24 particles with the Coulomb repulsion 1/r in a periodic 2D cell

24 identical classical particles lie in a periodic cell of area 24, which is a 1 : √3 rectangle. They and their images interact by v(r) = 1/r, in a uniform neutralizing background. Enclose e₀, the least value of the energy per particle e.

Bounds, including the one on the difference from the infinite crystal, are rounded outwards (lower ones down, upper ones up) after allowing for numerical error, which can move even a round value. Gaps come from the printed bounds.

The edges are 3.722, 6.447, and the wave exp(2πik·x) with indices (n₁ n₂) has k² = q/41.569, where q = 3n₁² + n₂². Take Ewald's split v = s + w with s = erfc(√π r)/r, and let a hat denote the Fourier transform. Then e = b + ½ Σ s(r) + ½ Σ m ŵ(k). The first sum is over a particle's partners and images, averaged over particles, and the second over k ≠ 0, with m = |Σ exp(2πik·x)|²/576. The constant is b = [−ŝ(0) − w(0)]/2 = −2. Both sums are nonnegative, so e₀ ≥ −2.0001.

A Bravais lattice fits if its reciprocal basis has integer indices with determinant ±24. The best found are:
basis | q | first three r (partners) | ½ Σ s | ½ Σ m ŵ | e, at most
(2 6) (2 −6) | 48, 48 | 1.075 (6), 1.861 (6), 2.149 (6) | 0.0197421053 | 0.0197421053 | −1.960515789
(3 4) (3 −4) | 43, 43 | 1.017 (4), 1.241 (2), 1.612 (2) | 0.02276 | 0.02276 | −1.95448
(1 6) (4 0) | 39, 48 | 0.969 (2), 1.075 (2), 1.231 (2) | 0.023932 | 0.023932 | −1.95213
(2 5) (4 −2) | 37, 52 | 0.943 (2), 1.118 (2), 1.211 (2) | 0.02563 | 0.02563 | −1.9487
None of 304 numerical descents beats the first.

Following Delsarte and Yudin, move a function g(x) = Σ g_k cos(2πk·x)/24 from the first sum to the second. Both stay nonnegative if g lies below s summed over images and g_k ≥ −ŵ(k), and the bound rises by [g₀ − g(0)]/2. Linear programs find g, and Taylor bounds on boxes prove the inequality. Gaps are relative to the 0.0395 between b and the upper bound. Unused waves have g_k = 0, so their ½ Σ m ŵ is dropped, which is listed for the best trial on the same scale. The relaxed (dual) optimum can give an unused wave an impossible m ≤ −0.002, and the first with k² < 5.5 is named.
q up to | waves | lower bound | gap | dropped | violated | seconds
13 | 26 | −1.9949 | 87% | 50% | m(0 4) = −0.25 | 0.2
27 | 44 | −1.9849 | 62% | 50% | m(1 5) = −0.16 | 0.3
43 | 78 | −1.9806 | 51% | 50% | m(3 6) = −0.093 | 0.4
93 | 172 | −1.96052092 | 0.013% | under 0.1% | – | 2.3 (second of two passes)
139 | 250 | −1.96052092 | 0.013% | under 0.1% | – | 0.6
208 | 384 | −1.960515848 | 0.00015% | under 0.1% | – | 0.6 (second of two passes)
So −1.960515848 ≤ e₀ ≤ −1.960515789. The smallest gaps also reflect the solver's tolerance, which tightens from row to row.

Some waves of the best certificate, with m averaged over those related by symmetry (uncertified; 0 means zero within the solvers' tolerance):
indices | number | q | k | ŵ | ŵ + g_k | m, relaxed | m, trial
(0 1) | 2 | 1 | 0.155 | 4.50 | 4.49 | 0 | 0
(1 0) | 2 | 3 | 0.269 | 1.86 | 1.85 | 0 | 0
(0 2) | 2 | 4 | 0.310 | 1.41 | 1.39 | 0 | 0
(1 5) | 4 | 28 | 0.821 | 0.0483 | 0.0189 | 0 | 0
(3 2) | 4 | 31 | 0.864 | 0.0352 | 0.00965 | 0 | 0
(0 6) | 2 | 36 | 0.931 | 0.0211 | 0.0021 | 0 | 0
(3 3) | 4 | 36 | 0.931 | 0.0211 | 0.0013 | 0 | 0
(2 5) | 4 | 37 | 0.943 | 0.0191 | 9.7×10⁻⁵ | 0 | 0
(1 6) | 4 | 39 | 0.969 | 0.0157 | 2.9×10⁻⁶ | 0 | 0
(3 4) | 4 | 43 | 1.017 | 0.0106 | 2.0×10⁻⁶ | 0 | 0
(2 6) | 4 | 48 | 1.075 | 0.00658 | 0 | 1 | 1
(4 0) | 2 | 48 | 1.075 | 0.00658 | 0 | 1 | 1
(0 7) | 2 | 49 | 1.086 | 0.00599 | 6.3×10⁻⁶ | 0 | 0
(4 1) | 4 | 49 | 1.086 | 0.00599 | 2.5×10⁻⁶ | 0 | 0
(1 7) | 4 | 52 | 1.118 | 0.00452 | 3.0×10⁻⁶ | 0 | 0
(3 5) | 4 | 52 | 1.118 | 0.00452 | 2.1×10⁻⁶ | 0 | 0
(4 2) | 4 | 52 | 1.118 | 0.00452 | 2.9×10⁻⁶ | 0 | 0
(4 3) | 4 | 57 | 1.171 | 0.00285 | 1.2×10⁻⁵ | 0 | 0
(2 7) | 4 | 61 | 1.211 | 0.00198 | 0.0011 | 0 | 0
(3 6) | 4 | 63 | 1.231 | 0.00165 | 0.00044 | 0 | 0

The infinite triangular crystal has e = −1.960515789. The trial matches that, and nothing in this cell is more than 5.9×10⁻⁸ lower.